An electron around a charged core in a spherical shell: local-energy bounds

In effective atomic units, H = −½∇² − 0.5/r⁴ + 1/r acts in the 3D continuum region 1 < r < 3, with ψ = 0 on both walls. The core's polarizability is 1. Bound E, the lowest level with ℓ = 0, from both sides. Levels are counted within that sector.

Bounds, including intermediate ones, are rounded outwards (lower ones down, upper ones up). Gaps and shortfalls come from the printed numbers.

Since −0.5/r⁴ + 1/r ≥ 53/162, and the lowest level without it is at least 1.233, E ≥ 1.560.

Put r = 1 + 2x and write the radial function as f(x)/r. On 0 < x < 1,
  Hf = [−(1 + 8x + 24x² + 32x³ + 16x⁴)f″ + (4 + 48x + 96x² + 64x³)f]/(8 + 64x + 192x² + 256x³ + 128x⁴).
The boundary conditions are f(0) = 0 and f(1) = 0. If f > 0 inside, E lies between the extremes of the local energy e = Hf/f (Barta). For e to stay finite, f needs f″(0) = 0 and f″(1) = 0.

Degree 4 allows:
  f = x(1 − x)(1 + x − x²) = x − 2x³ + x⁴,
  f′ = 1 − 6x² + 4x³,
  f″ = −12x + 12x²,
  (8 + 64x + 192x² + 256x³ + 128x⁴)·Hf = 16x + 132x² + 280x³ + 68x⁴ − 336x⁵ − 224x⁶ + 64x⁷,
  e = (4 + 37x + 107x² + 124x³ + 40x⁴ − 16x⁵)/(2 + 18x + 62x² + 96x³ + 48x⁴ − 32x⁵ − 32x⁶).
Expand both polynomials in x^j(1 − x)^(6 − j):
j | numerator | denominator | ratio
0 | 4 | 2 | 2.000
1 | 61 | 30 | 2.033
2 | 352 | 182 | 1.934
3 | 1002 | 564 | 1.777
4 | 1484 | 918 | 1.617
5 | 1073 | 702 | 1.528
6 | 296 | 162 | 1.827
The denominators are positive, so f has no other zero and e is a weighted mean of the ratios. Rows 5 and 1, rounded outwards, prove 1.528 ≤ E ≤ 2.034. Subdivision sharpens that to 1.638 ≤ E ≤ 2.006, with e least near x = 0.66.

Degree 8 does better:
  f = x(1 − x)(14 + 14x − 8x² + 2x³ − 21x⁴ + 19x⁵ − 5x⁶) = 14x − 22x³ + 10x⁴ − 23x⁵ + 40x⁶ − 24x⁷ + 5x⁸,
  f′ = 14 − 66x² + 40x³ − 115x⁴ + 240x⁵ − 168x⁶ + 40x⁷,
  f″ = −132x + 120x² − 460x³ + 1200x⁴ − 1008x⁵ + 280x⁶,
  (8 + 64x + 192x² + 256x³ + 128x⁴)·Hf = 188x + 1608x² + 3924x³ + 3704x⁴ − 1004x⁵ − 9608x⁶ − 8832x⁷ + 7572x⁸ + 7664x⁹ − 5536x¹⁰ + 320x¹¹,
  e = (47 + 449x + 1430x² + 2356x³ + 2105x⁴ − 297x⁵ − 2505x⁶ − 612x⁷ + 1304x⁸ − 80x⁹)/(28 + 252x + 880x² + 1444x³ + 950x⁴ − 266x⁵ − 842x⁶ − 448x⁷ + 304x⁸ + 288x⁹ − 160x¹⁰).
Expand both polynomials in x^j(1 − x)^(10 − j):
j | numerator | denominator | ratio
0 | 47 | 28 | 1.6786
1 | 919 | 532 | 1.7274
2 | 7586 | 4408 | 1.7210
3 | 35600 | 20916 | 1.7020
4 | 106223 | 62746 | 1.6929
5 | 210307 | 123846 | 1.6981
6 | 276589 | 161850 | 1.7089
7 | 234394 | 136872 | 1.7125
8 | 120838 | 70794 | 1.7069
9 | 34260 | 20250 | 1.6919
10 | 4197 | 2430 | 1.7272
Rows 0 and 1, rounded outwards, prove 1.6785 ≤ E ≤ 1.7275.

The next level in the sector is Δ ≈ 3.71 higher. Polynomials fitted to flatten e about a numerical solution's energy, checked exactly, give:
degree | lower | upper | gap/Δ | seconds
6 | 1.63 | 1.77 | 0.038 | 0.02
8 | 1.696 | 1.714 | 0.0049 | 0.01
10 | 1.7038 | 1.7065 | 7.3e-4 | 0.03
12 | 1.70498 | 1.70530 | 8.6e-5 | 0.02
15 | 1.705137 | 1.705148 | 3.0e-6 | 0.03
18 | 1.70514246 | 1.70514274 | 7.5e-8 | 0.04

At E ≈ 1.705 the eigenfunction's series begins x − 1.61x³ + 1.33x⁴ − 5.63x⁵, and f/14 begins x − 1.57x³ + 0.714x⁴ − 1.64x⁵. The printed f of degree 8 has ⟨r⟩ ≈ 2.013, against 2.012 for the eigenfunction (both uncertified). Its bounds are 0.013 Δ apart, while its mean energy is only 8.9e-8 Δ above E (from unrounded values). The comparison bound falls short of the best upper bound by 0.039 Δ (potential's minimum).

Local-energy bounds on the same level with ∂ψ/∂r = −σψ at r = 3:
σ | lower | upper
0 | 0.5139 | 0.5140
0.3 | 0.6968 | 0.6969
3 | 1.3410 | 1.3411
∞ (ψ = 0) | 1.7051 | 1.7052